Ground-state positivity for the XY model on a triangle with a tail

Each site has a spin ½ with Pauli matrices X, Y, Z, and a string is a product of these. Without a trial state, bound ⟨O⟩ from below in every ground state, for
  (a) H = −2X₁X₂ − 3X₁X₃ − 3X₂X₃ − 2X₃X₄ − Y₁Y₂ − 2Y₁Y₃ − 2Y₂Y₃ − Y₃Y₄
    O = X₁X₃
  (b) H = X₁X₂ + X₁X₃ + 2X₂X₃ + X₃X₄ + 2Y₁Y₂ − Y₁Y₃ + Y₂Y₃ + Y₃Y₄
    O = −Y₁Y₂

Lower bounds are rounded down. Percentages come from the rounded numbers as printed.

(a) No operator A can lower a ground state's energy E₀, so ⟨A†[H, A]⟩ = ⟨A†(H − E₀)A⟩ ≥ 0. Write Re for the Hermitian part. A commutator with H has mean 0 in any eigenstate. Take
  A₁ = 4Y₁ + 2iZ₁X₃ + iZ₁X₂
    [H, A₁] = −16iZ₁X₂ − 14Y₁X₂X₃ − 16Y₁ − 24iZ₁X₃ + 4X₁Y₂X₃ + 4X₁X₂Y₃ − 8Z₁Y₂Z₃ − 4Z₁Z₂Y₃ − 4Z₁Z₃Y₄
    Re(A₁†[H, A₁]) = −128 + 108X₁X₂ − 112X₂X₃ + 142X₁X₃ + 8Y₁Y₂ + 4Y₁Y₃ + 20Y₂Y₃ + 8Y₃Y₄ − 16Z₂Z₃
  A₂ = 3Y₁Y₂ + 2iZ₁Y₂X₃ − Z₁Z₂ + iY₁Z₂X₃
    [H, A₂] = 18Z₁Z₂ − 24iY₁Z₂X₃ − 18Y₁Y₂ − 24iZ₁Y₂X₃ + 4X₁X₃ + 2X₂X₃ + 4iX₁Z₂Y₃ − 4Z₂Z₃ − 8Z₁Z₃ + 4iZ₁X₂Y₃ − 4Z₁Y₂Z₃Y₄ − 2Y₁Z₂Z₃Y₄
    Re(A₂†[H, A₂]) = −144 − 144X₁X₂ + 150X₂X₃ + 150X₁X₃ + 10Y₁Y₂ − 8Z₁Z₂ + 8Y₁Y₃ + 8Z₁Z₃ + 20Y₂Y₃ + 16Z₂Z₃ + 10Y₃Y₄ + 8X₁X₂Y₃Y₄
  i[H, Z₁Y₂X₃]/2 = −3Y₁Y₂ + 3Z₁Z₂ + X₁X₃ − 2Z₁Z₃ − Z₁Y₂Z₃Y₄, whose mean is 0
  i[H, X₁Y₂Z₃]/2 = 2Z₂Z₃ − 3Y₂Y₃ − 2X₁Y₂Y₃X₄ − Z₁Z₃ + 2X₁X₃ + X₁Y₂X₃Y₄, whose mean is 0
  i[H, X₁Z₃Y₄]/2 = −3Y₃Y₄ − 3X₁X₂Y₃Y₄ − Z₁Y₂Z₃Y₄ + 2X₁Y₂X₃Y₄ + X₁X₃, whose mean is 0
Let W = 4Re(A₁†[H, A₁]) + 3Re(A₂†[H, A₂]) + 8(i[H, Z₁Y₂X₃]/2) + 8(i[H, X₁Y₂Z₃]/2) + 8(i[H, X₁Z₃Y₄]/2), and compare it with O term by term:
operator | coefficient in W | in 1050·O
X₁X₃ | 4·142 + 3·150 + 8 + 8·2 + 8 = 1050 | 1050
X₁X₂ | 4·108 + 3·(−144) = 0 | 0
X₂X₃ | 4·(−112) + 3·150 = 2 | 0
Y₁Y₂ | 4·8 + 3·10 + 8·(−3) = 38 | 0
Y₁Y₃ | 4·4 + 3·8 = 40 | 0
Y₂Y₃ | 4·20 + 3·20 + 8·(−3) = 116 | 0
Y₃Y₄ | 4·8 + 3·10 + 8·(−3) = 38 | 0
Z₂Z₃ | 4·(−16) + 3·16 + 8·2 = 0 | 0
Z₁Z₂ | 3·(−8) + 8·3 = 0 | 0
Z₁Z₃ | 3·8 + 8·(−2) + 8·(−1) = 0 | 0
X₁X₂Y₃Y₄ | 3·8 + 8·(−3) = 0 | 0
Z₁Y₂Z₃Y₄ | 8·(−1) + 8·(−1) = −16 | 0
X₁Y₂Y₃X₄ | 8·(−2) = −16 | 0
X₁Y₂X₃Y₄ | 8 + 8·2 = 24 | 0
1 | 4·(−128) + 3·(−144) = −944 | 0
So 1050·O = W + 944 − 2X₂X₃ − 38Y₁Y₂ − 40Y₁Y₃ − 116Y₂Y₃ − 38Y₃Y₄ + 16Z₁Y₂Z₃Y₄ + 16X₁Y₂Y₃X₄ − 24X₁Y₂X₃Y₄. As ⟨W⟩ ≥ 0 and no string's mean exceeds 1 in size, ⟨O⟩ ≥ (944 − 2 − 38 − 40 − 116 − 38 − 16 − 16 − 24)/1050 = 109/175 ≥ 0.6228.

Numerically (uncertified) the mean is 0.861, of which the bound proves 72%.

(b) Squares have nonnegative means in any state. Take
  A₁ = 8Z₁ − 5iX₁Y₂ + iX₁Y₃
    [H, A₁] = −16iY₁X₂ + 10Z₂ − 16iY₁X₃ − 2Z₃ + 20X₁Z₂X₃ − 4X₁X₂Z₃ − 2X₁Z₃X₄ + 32iX₁Y₂ − 22Z₁ + 14Z₁Y₂Y₃ − 16iX₁Y₃
    Re(A₁†[H, A₁]) = −352 − 178X₁X₂ + 160Z₁Z₂ − 130X₁X₃ − 32Z₁Z₃ − 104X₂X₃ − 2X₃X₄ − 380Y₁Y₂ + 224Y₂Y₃ + 220Y₁Y₃ − 40Z₂Z₃
  A₂ = 7X₂ + 4iY₁Z₂ + 2iZ₂Y₃
    [H, A₂] = 4X₁Y₂Y₃ − 8Z₁Z₂X₃ − 4X₁Z₂Z₃ + 16Y₁Y₂X₃ − 4Z₂Z₃X₄ − 28iY₁Z₂ − 20X₂ − 16Y₁X₂Y₃ − 14iZ₂Y₃
    Re(A₂†[H, A₂]) = −280 − 8X₁X₂ − 40X₁X₃ − 64X₂X₃ − 8X₃X₄ − 308Y₁Y₂ − 224Y₁Y₃ − 202Y₂Y₃ + 32Z₁Z₃
  A₃ = 5Y₁Y₂ − 10X₂X₃ − 2Y₁Y₃ − 5Z₁Z₂ − 7iZ₁Y₂X₃ − 10iY₁Z₂X₃
    A₃†A₃ = 303 − 20Y₂Y₃ + 190X₁X₂ + 170X₁X₃ + 170X₂X₃ − 140Z₁Z₂ + 200Y₁Y₂ + 40Z₂Z₃
  i[H, Y₁Z₂X₃]/2 = −Z₁Z₂ + 2Y₁Y₂ − 2X₂X₃ − Z₂Z₃ + Y₁Z₂Z₃Y₄, whose mean is 0
Let W = Re(A₁†[H, A₁]) + Re(A₂†[H, A₂]) + A₃†A₃ + (i[H, Y₁Z₂X₃]/2):
operator | in W | in 486·O
Y₁Y₂ | −380 − 308 + 200 + 2 = −486 | −486
X₁X₂ | −178 − 8 + 190 = 4 | 0
Z₁Z₂ | 160 − 140 − 1 = 19 | 0
X₁X₃ | −130 − 40 + 170 = 0 | 0
Z₁Z₃ | −32 + 32 = 0 | 0
X₂X₃ | −104 − 64 + 170 − 2 = 0 | 0
X₃X₄ | −2 − 8 = −10 | 0
Y₂Y₃ | 224 − 202 − 20 = 2 | 0
Y₁Y₃ | 220 − 224 = −4 | 0
Z₂Z₃ | −40 + 40 − 1 = −1 | 0
Y₁Z₂Z₃Y₄ | 1 | 0
1 | −352 − 280 + 303 = −329 | 0
So 486·O = W + 329 − 4X₁X₂ − 19Z₁Z₂ + 10X₃X₄ − 2Y₂Y₃ + 4Y₁Y₃ + Z₂Z₃ − Y₁Z₂Z₃Y₄. Thus ⟨O⟩ ≥ (329 − 4 − 19 − 10 − 2 − 4 − 1 − 1)/486 = 16/27 ≥ 0.5925.

Numerically the mean is 0.943, of which the bound proves 63%.